Density-matrix bounds for singlet germylene (GeH₂) as the Ge–H1 bond stretches, (6e, 6o)

The model geometry, chosen for the singlet, is C2v, with these bond lengths in Å: each Ge–H 1.60. Angle: H1–Ge–H2 91°. From there Ge–H1 is set to r = 1.4, 1.6, 1.9, 2.3, 2.7, 3.2 and 4 Å, the pieces moving rigidly. At each point H is the Coulomb Hamiltonian of 6 electrons in the 6 natural orbitals of a ¹A′ CASSCF/def2-SVP solution, with 14 inner orbitals (10 a′, 4 a″) kept full. This finite model is defined by its integrals in double precision, and its lower bounds say nothing about the continuum.

Orbitals at 1.6 Å (Cs labels; main atomic weights):
1 (a′): σ(Ge–H); H 1s 48%, Ge 4s 35%
2 (a′): σ(Ge–H); H 1s 58%, Ge 4p 41%
3 (a′): on Ge; Ge 4s 49%, Ge 4p 46%
4 (a″): Ge 4pπ
5 (a′): σ*(Ge–H); Ge 4p 57%, H 1s 41%
6 (a′): σ*(Ge–H); H 1s 45%, Ge 4p 36%

E(r) is H's lowest singlet eigenvalue, in millihartree (mEh) from −2076.210 hartree. The correlation energy will mean its depth below the restricted Hartree–Fock solution of H that is reached from Φ, the closed-shell determinant of these orbitals with most weight in that state. How do the lower bounds hold up along this path, and do MP2 or coupled cluster fall below them?

Energy bounds are rounded outwards (lower ones down, upper ones up), and MP2, CCSD and CCSD(T) energies towards E. The bounds' gaps, and the percentages that follow, come from the printed numbers.

⟨H⟩ is linear in the one- and two-electron density matrices (the moments), so its minimum under conditions that every state obeys is a lower bound, here certified in interval arithmetic. The minimizing moments are called the optimum. With annihilators a, occupations n = a†a and their total N, ⟨B†B⟩ ≥ 0 for any linear combination B of monomials aa (D), a†a† (Q) or a†a (G). For aaa (T1) or a†aa (T2), the three-electron terms cancel in ⟨B†B + BB†⟩ ≥ 0. The moments are spin-invariant, and obey the sum rules ⟨X(N − 6)⟩ = ⟨XS_z⟩ = 0 for X = 1 or a†a.

Full CI gives the trial state Ψ (¹A′), which is numerically exact, so the gaps below are the lower bounds' own slack.
r | natural occupations | weight of Φ | correlation energy | E ≤
1.4 Å | 1.99 1.97 1.93 0.07 0.03 0.02 | 0.94 | 47.1 | −35.635
1.6 Å | 1.98 1.97 1.93 0.07 0.03 0.03 | 0.94 | 50.0 | −50.551
1.9 Å | 1.98 1.95 1.92 0.06 0.06 0.03 | 0.93 | 56.3 | −38.030
2.3 Å | 1.98 1.94 1.87 0.12 0.06 0.03 | 0.90 | 68.2 | −6.328
2.7 Å | 1.98 1.94 1.75 0.25 0.05 0.03 | 0.84 | 85.5 | 20.630
3.2 Å | 1.98 1.94 1.53 0.47 0.05 0.03 | 0.73 | 115 | 40.467
4 Å | 1.98 1.94 1.22 0.78 0.05 0.03 | 0.58 | 164 | 50.335

Lower bounds, with each gap as a share of the correlation energy:
r | DQ | DQG | DQG+T1 | DQG+T1+T2
1.4 Å | −64.9 (62%) | −39.09 (7.3%) | −36.255 (1.3%) | −35.649 (0.030%)
1.6 Å | −80.8 (60%) | −53.90 (6.7%) | −51.157 (1.2%) | −50.566 (0.030%)
1.9 Å | −70.8 (58%) | −41.56 (6.3%) | −38.708 (1.2%) | −38.050 (0.036%)
2.3 Å | −41.8 (52%) | −10.50 (6.1%) | −7.211 (1.3%) | −6.356 (0.041%)
2.7 Å | −16.1 (43%) | 15.73 (5.7%) | 19.529 (1.3%) | 20.595 (0.041%)
3.2 Å | 2.1 (33%) | 35.00 (4.8%) | 39.184 (1.1%) | 40.429 (0.033%)
4 Å | 11.3 (24%) | 44.88 (3.3%) | 49.092 (0.76%) | 50.289 (0.028%)
mean seconds | 0.1 | 0.2 | 0.3 | 1.4

Next is the DQG optimum, uncertified. An eigenvalue is the least value of a condition's mean square over B with coefficients of norm 1 (– if above −10⁻⁵).
r | DQG gap | largest difference from Ψ's occupations | T1 eigenvalue | T2 eigenvalue | gap closed by T1
1.4 Å | 3.455 | 0.0089 | −0.0052 | −0.0067 | 82%
1.6 Å | 3.349 | 0.0084 | −0.0056 | −0.0075 | 82%
1.9 Å | 3.53 | 0.0084 | −0.0065 | −0.0087 | 81%
2.3 Å | 4.172 | 0.0087 | −0.0080 | −0.012 | 79%
2.7 Å | 4.90 | 0.0091 | −0.011 | −0.015 | 78%
3.2 Å | 5.467 | 0.010 | −0.014 | −0.020 | 77%
4 Å | 5.455 | 0.0095 | −0.014 | −0.022 | 77%

At 1.6 Å, Ψ has the leading weights |222000⟩ 0.940, |220200⟩ 0.030, |112011⟩ 0.0079 (digits are occupations of that point's natural orbitals, in order). The DQG optimum violates T2, for example on orbitals 1 [σ(Ge–H)] and 5, 6 [σ*(Ge–H)]. Take B₁ = a†₆↓a₅↑a₁↓ and B₂ = a†₅↓a₆↑a₁↓ (braces are anticommutators).
rounded mean of | Ψ | DQG
{B₁†, B₁} = n₁↓n₅↑(1−n₆↓) + (1−n₁↓)(1−n₅↑)n₆↓ = n₆↓ + n₁↓n₅↑ − n₁↓n₆↓ − n₅↑n₆↓ | 0.0109 | 0.0130
{B₂†, B₂} = n₁↓(1−n₅↓)n₆↑ + (1−n₁↓)n₅↓(1−n₆↑) | 0.0052 | 0.0007
{B₁†, B₂} = −[n₁↓ + (1−n₁↓)]a†₅↑a†₅↓a₆↓a₆↑ = −a†₅↑a†₅↓a₆↓a₆↑ | −0.0072 | −0.0067
In the last column the cross term's size exceeds the Cauchy–Schwarz limit √(0.0130×0.0007) = 0.0030. For B = B₁ + 2B₂, ⟨B†B + BB†⟩ = 0.0130 + 4×0.0007 − 4×0.0067 = −0.0110, against 0.0029 in Ψ. Alone, this 2×2 block gives E ≥ −53.47, closing 13% of the gap.

That optimum also violates T1, for example on orbitals 2 [σ(Ge–H)], 3 [on Ge] and 5, 6 [σ*(Ge–H)]. Take B₁ = a₃↓a₃↑a₂↑, B₂ = a₆↓a₆↑a₂↑ and B₃ = a₅↓a₅↑a₂↑.
rounded mean of | Ψ | DQG
{B₁†, B₁} = n₂↑n₃↑n₃↓ + (1−n₂↑)(1−n₃↑)(1−n₃↓) = 1 − n₂↑ − n₃↑ − n₃↓ + n₂↑n₃↑ + n₂↑n₃↓ + n₃↑n₃↓ | 0.9480 | 0.9543
{B₂†, B₂} = n₂↑n₆↑n₆↓ + (1−n₂↑)(1−n₆↑)(1−n₆↓) | 0.0092 | 0.0095
{B₃†, B₃} = n₂↑n₅↑n₅↓ + (1−n₂↑)(1−n₅↑)(1−n₅↓) | 0.0068 | 0.0043
{B₁†, B₂} = [n₂↑ + (1−n₂↑)]a†₃↑a†₃↓a₆↓a₆↑ = a†₃↑a†₃↓a₆↓a₆↑ | −0.0162 | −0.0044
{B₁†, B₃} = [n₂↑ + (1−n₂↑)]a†₃↑a†₃↓a₅↓a₅↑ = a†₃↑a†₃↓a₅↓a₅↑ | −0.0449 | −0.0677
{B₂†, B₃} = [n₂↑ + (1−n₂↑)]a†₆↑a†₆↓a₅↓a₅↑ = a†₆↑a†₆↓a₅↓a₅↑ | 0.0072 | 0.0067
For B = B₁ − 5B₂ + 10B₃, the last column gives ⟨B†B + BB†⟩ = 0.9543 + 25×0.0095 + 100×0.0043 + 10×0.0044 − 20×0.0677 − 100×0.0067 = −0.3582, against 0.4020 in Ψ. Alone, this 3×3 block gives E ≥ −53.59, closing 9.3% of the gap.

At 3.2 Å, where the DQG gap is largest in mEh, Ψ has the leading weights |222000⟩ 0.733, |220200⟩ 0.225, |202020⟩ 0.017. The DQG optimum violates T2, for example on orbitals 1 [σ(Ge–H2)], 2 [on Ge], 4 [σ*(Ge–H1)] and 6 [σ*(Ge–H2)]. Take B₁ = a†₄↓a₆↑a₁↑ and B₂ = a†₄↓a₆↑a₂↑.
rounded mean of | Ψ | DQG
{B₁†, B₁} = n₁↑(1−n₄↓)n₆↑ + (1−n₁↑)n₄↓(1−n₆↑) = n₄↓ − n₁↑n₄↓ + n₁↑n₆↑ − n₄↓n₆↑ | 0.005 | 0.003
{B₂†, B₂} = n₂↑(1−n₄↓)n₆↑ + (1−n₂↑)n₄↓(1−n₆↑) | 0.012 | 0.002
{B₁†, B₂} = [(1−n₄↓)n₆↑ − n₄↓(1−n₆↑)]a†₁↑a₂↑ = −(n₄↓ − n₆↑)a†₁↑a₂↑ | −0.006 | −0.009
In the last column the cross term's size exceeds the Cauchy–Schwarz limit √(0.003×0.002) = 0.002. For B = B₁ + B₂, ⟨B†B + BB†⟩ = 0.003 + 0.002 − 2×0.009 = −0.013, against 0.005 in Ψ. Alone, this 2×2 block gives E ≥ 35.11, closing 2.0% of the gap.

That optimum also violates T1, for example on orbitals 1 [σ(Ge–H2)], 2 [on Ge], 3 [σ(Ge–H1)] and 6 [σ*(Ge–H2)]. Take B₁ = a₆↓a₃↑a₂↑ and B₂ = a₆↓a₃↑a₁↑.
rounded mean of | Ψ | DQG
{B₁†, B₁} = n₂↑n₃↑n₆↓ + (1−n₂↑)(1−n₃↑)(1−n₆↓) = 1 − n₂↑ − n₃↑ − n₆↓ + n₂↑n₃↑ + n₂↑n₆↓ + n₃↑n₆↓ | 0.013 | 0.004
{B₂†, B₂} = n₁↑n₃↑n₆↓ + (1−n₁↑)(1−n₃↑)(1−n₆↓) | 0.005 | 0.002
{B₁†, B₂} = [n₃↑n₆↓ − (1−n₃↑)(1−n₆↓)]a†₂↑a₁↑ = −(1 − n₃↑ − n₆↓)a†₂↑a₁↑ | −0.006 | −0.009
In the last column the cross term's size exceeds the Cauchy–Schwarz limit √(0.004×0.002) = 0.003. For B = B₁ + B₂, ⟨B†B + BB†⟩ = 0.004 + 0.002 − 2×0.009 = −0.012, against 0.006 in Ψ. Alone, this 2×2 block gives E ≥ 35.09, closing 1.6% of the gap.

At 4 Å, Ψ has the leading weights |222000⟩ 0.585, |220200⟩ 0.374, |202020⟩ 0.014. The DQG optimum violates T2, for example on orbitals 1 [σ(Ge–H2)], 2 [on Ge], 4 [σ*(Ge–H1)] and 6 [σ*(Ge–H2)]. Take B₁ = a†₄↓a₆↑a₂↑ and B₂ = a†₄↓a₆↑a₁↑.
rounded mean of | Ψ | DQG
{B₁†, B₁} = n₂↑(1−n₄↓)n₆↑ + (1−n₂↑)n₄↓(1−n₆↑) = n₄↓ − n₂↑n₄↓ + n₂↑n₆↑ − n₄↓n₆↑ | 0.014 | 0.005
{B₂†, B₂} = n₁↑(1−n₄↓)n₆↑ + (1−n₁↑)n₄↓(1−n₆↑) | 0.004 | 0.002
{B₁†, B₂} = [(1−n₄↓)n₆↑ − n₄↓(1−n₆↑)]a†₂↑a₁↑ = −(n₄↓ − n₆↑)a†₂↑a₁↑ | −0.006 | −0.009
In the last column the cross term's size exceeds the Cauchy–Schwarz limit √(0.005×0.002) = 0.003. For B = B₁ + B₂, ⟨B†B + BB†⟩ = 0.005 + 0.002 − 2×0.009 = −0.011, against 0.006 in Ψ. Alone, this 2×2 block, the better of two tried, gives E ≥ 44.92, closing 0.7% of the gap.

MP2, CCSD (iterated from the CISD amplitudes) and CCSD(T) are floating-point values for the same H, on the restricted Hartree–Fock solution that Φ relaxes to. A value below a lower bound is marked with the first rung that shows it. A ? means that the printed bounds do not decide. Unmarked values lie above E.
r | HOMO–LUMO gap (hartree) | MP2 | CCSD | CCSD(T)
1.4 Å | 0.46 | −17.0 | −35.542 | −35.588
1.6 Å | 0.46 | −30.5 | −50.444 | −50.496
1.9 Å | 0.46 | −14.9 | −37.900 | −37.962
2.3 Å | 0.43 | 23.2 | −6.180 | −6.254
2.7 Å | 0.37 | 59.7 | 20.764 | 20.682
3.2 Å | 0.27 | 94.7 | 40.543 | 40.451 ?
4 Å | 0.18 | 118.1 | 50.355 | 50.222 < DQG+T1+T2
CCSD(T) is below this H's exact energy at 4 Å, by at least 50.289 − 50.222 = 0.067 mEh (0.041% of the correlation energy).

One point's lower bound and another's upper bound enclose E(4 Å) − E(1.6 Å), which the trial energies put at 100.886.
conditions | at least | at most | width over that
DQG | 44.88 − (−50.551) = 95.431 | 50.335 − (−53.90) = 104.235 | 8.7%
DQG+T1 | 49.092 − (−50.551) = 99.643 | 50.335 − (−51.157) = 101.492 | 1.8%
DQG+T1+T2 | 50.289 − (−50.551) = 100.84 | 50.335 − (−50.566) = 100.901 | 0.060%
DQG proves that 1.6 Å is the lowest of these points in this orbital space, whereas DQ cannot rule out 1.4 Å or 1.9 Å.